Four particles on a line with contact forces, of masses 1, 1, 6 and 6

In the 1D continuum (ħ = 1), four particles with masses 1, 1, 6 and 6 have
H = p₁²/2 + p₂²/2 + p₃²/12 + p₄²/12 − 2δ(x₁₂) − 4δ(x₁₃) − 4δ(x₁₄) − 4δ(x₂₃) − 4δ(x₂₄) − δ(x₃₄).
E is the bottom of the spectrum at zero total momentum, with no exchange symmetry imposed. Here xᵢⱼ = xᵢ − xⱼ.

Final and intermediate bounds are rounded outwards (lower ones down, upper ones up). Percentage gaps come from the printed bounds.

1. Pairs. If the momentum k is conjugate to a separation x, the lowest level of ak² − gδ(x) is −g²/(4a). A sum of such terms is at least the sum of their minima, and repulsions can be dropped. If each particle splits its kinetic energy equally among its pairs, they get a = 1/3, 7/36, 7/36, 7/36, 7/36, 1/18, and E ≥ −(4/(1/3) + 4·16/(7/36) + 1/(1/18))/4 = −1257/14 ≥ −89.79.

2. Local energy. The kinks of ψ = exp(−(1/7)(7|x₁₂| + 24|x₁₃| + 24|x₁₄| + 24|x₂₃| + 24|x₂₄| + 21|x₃₄|)) cancel every δ. With the particles in a given order, ψ decays along each gap at a rate that sums the coefficients across it. Let Q = Σ (change of rate at a particle)²/(its mass). With rates in units of 1/7, Hψ/ψ = −(1/98)Q. Up to symmetry, with relative multiplicities marked ×, the orders are
1234 (×2): rates 55, 96, 69; Q = 55² + 41² + 27²/6 + 69²/6 = 5621
1324 (×2): rates 55, 76, 69; Q = 55² + 21²/6 + 7² + 69²/6 = 3941
1342: rates 55, 76, 55; Q = 55² + 21²/6 + 21²/6 + 55² = 6197
3124: rates 69, 76, 69; Q = 69²/6 + 7² + 7² + 69²/6 = 1685
By Barta's inequality the worst order, 1342, gives E ≥ −(1/98)·6197 = −6197/98 ≥ −63.24.

3. The same ψ as a trial state. An order's weight is its relative multiplicity (1 unless marked) over the product of its rates:
Σ weights = 2/364320 + 2/288420 + 1/229900 + 1/361836 ≤ 0.000019538,
Σ weights·Q = 11242/364320 + 7882/288420 + 6197/229900 + 1685/361836 ≥ 0.089797,
so E ≤ −(1/98)·0.089797/0.000019538 ≤ −46.89.

Result: −63.24 ≤ E ≤ −46.89. Relative to the trial state's total binding, 46.89, the gaps are 91.5% (equal shares) and 34.9% (local energy). Orders equivalent to 1342 hold 22.3% of ψ², and those equivalent to 1324, with the largest weight, hold 35.5%.

The same argument bounds each pair of fragments. Their largest Q add up to one of these values, each shown for one split:
234 and 1: 48² + 3²/6 + 45²/6 = 2643
124 and 3: 31² + 31² = 1922
34 and 12: 21²/6 + 21²/6 + 7² + 7² = 245
24 and 13: 24² + 24²/6 + 24² + 24²/6 = 1344
So the break-up threshold is at least −(1/98)·2643 ≥ −26.97, and the cluster is bound by at least 19.92.